Can H₁₀⁹⁺ as an octahedron with a larger concentric tetrahedron hold together at any size?

Nuclei 1–6 (charge 1) are 0.8a from the origin along ±x, ±y and ±z; nuclei 7–10 (charge 1) are 1.2a from the origin along (1,1,1), (1,−1,−1), (−1,1,−1) and (−1,−1,1). They are held fixed. An electron in ℝ³, at distances r₁, …, r₁₀ from them, has H = −½Δ − 1/r₁ − … − 1/r₁₀ in atomic units. Does its ground energy E(a), plus the nuclear repulsion, ever fall below hydrogen's −0.5? If the charges are multiplied by t, below which t* does some size fall under the scaled atom's −0.5t²?

Bounds are rounded outwards (lower ones down, upper ones up), with coefficients of −1/a² rounded up and sizes after "up to" rounded down. The gap comes from the printed bounds.

The point group Td makes the sites within {1–6} and {7–10} equivalent. The repulsion is u/a with u = 12/0.986 + 12/1.13 + 3/1.6 + 12/1.79 + 6/1.96, which with exact distances is between 34.4 and 34.5. So H₁₀⁹⁺ can be bound only where B = a(−0.5 − E) exceeds u.

Large a. For any vector field F, ‖∇ψ + Fψ‖² ≥ 0 shows that E is above the least value of W = potential + ½div F − ½F². Take F radial, of size Z(1 − r²/(0.49a)²), within 0.49a of each nucleus Z, and zero elsewhere. There the other charges Z′, at distances xa, attract by at most Φ/a + Gr/a², with Φ = Σ Z′/x and G = Σ Z′/(x(x − 0.49)). So W ≥ −Z²/2 − Φ/a − Gr/a² + (Z²r²/2 − 2Zr)/(0.49a)². Minimizing over r leaves −Z²/2 − Φ/a − (2 + 0.2401G/Z)²/(0.4802a²). Outside, W is harmonic, and it jumps up on leaving a sphere, so it is no lower. With exact distances and Φ and G rounded up, E is above the least of these:
site 1: Φ = 2/0.986 + 4/1.13 + 1/1.6 + 2/1.79 ≈ 7.31 and G = 2/(0.986×0.496) + 4/(1.13×0.641) + 1/(1.6×1.11) + 2/(1.79×1.30) ≈ 11.04, giving −0.5 − 7.31/a − 45.1/a²;
site 7: Φ = 3/0.986 + 3/1.79 + 3/1.96 ≈ 6.26 and G = 3/(0.986×0.496) + 3/(1.79×1.30) + 3/(1.96×1.47) ≈ 8.48, giving −0.5 − 6.26/a − 34/a².

Small a. E rises with a (Lieb–Simon) from the united atom's −50, so B ≤ u up to a = 34.4/49.5 ≥ 0.69. Birman–Schwinger floors carry that on. They keep one shell of Sturmians a site, and overstate the attraction by giving all later shells the next one's strength, 1/2:
E(0.69) ≥ −16.4 covers a ≤ 34.4/15.9, so up to 2.1.
From 2.1 on, the large-a formula gives B ≤ 28.8 ≤ 34.4. So no size of this H₁₀⁹⁺ is bound. It takes one step with one shell (10 ms) and one step with 2 shells (20 ms).

Charges times t, at size a/t, have t² times the energy and t³ times the repulsion, so t* = sup B/u. (Below it the cluster beats one atom and bare nuclei, though it may still break up in other ways.) The floors below use 18 shells, or where starred Neumann bracketing with a sphere around each nucleus. Between rows E rises, and a²E lies above its chord, being a minimum of functions linear in a. That gives a ceiling on B throughout the stretch from the row before. The last column, from Gaussians, is uncertified.
a | E ≥ | B ≤ | B ≤, throughout | B ≈
0.5 | −14.57 | 7.04 | 7.29 | 7.03
1 | −8.525 | 8.03 | 8.03 | 8.02
1.5 | −6.068 | 8.36 | 8.36 | 8.35
2 | −4.727 | 8.46 | 8.46 | 8.45
2.5 | −3.880 | 8.45 | 8.47 | 8.45
3 | −3.296 | 8.39 | 8.45 | 8.38
4 | −2.546 | 8.19 | 8.39 | 8.17
5 | −2.089 | 7.95 | 8.19 | 7.92
6 | −1.790 | 7.74 | 7.95 | 7.69
8 | −1.455 | 7.64 | 7.77 | 7.42
10 | −1.289 | 7.89 | 7.89 | 7.34
12 | −1.197 | 8.37 | 8.37 | 7.33
15 | −1.129 | 9.44 | 9.44 | 7.32
20 | −0.9709* | 9.42 | 9.61 | 7.31
Beyond 20, the large-a formula gives B ≤ 9.57. At a = 2 a Sturmian trial function has E ≤ −4.724, so B reaches 8.44. The ceiling 9.61 comes from 15 ≤ a ≤ 20, where B is really about 7.31, so most of the slack there is in the floors. So 8.44/34.5 ≤ t* ≤ 9.61/34.4, or t* is in [0.244, 0.280], a gap of 15% of the lower end.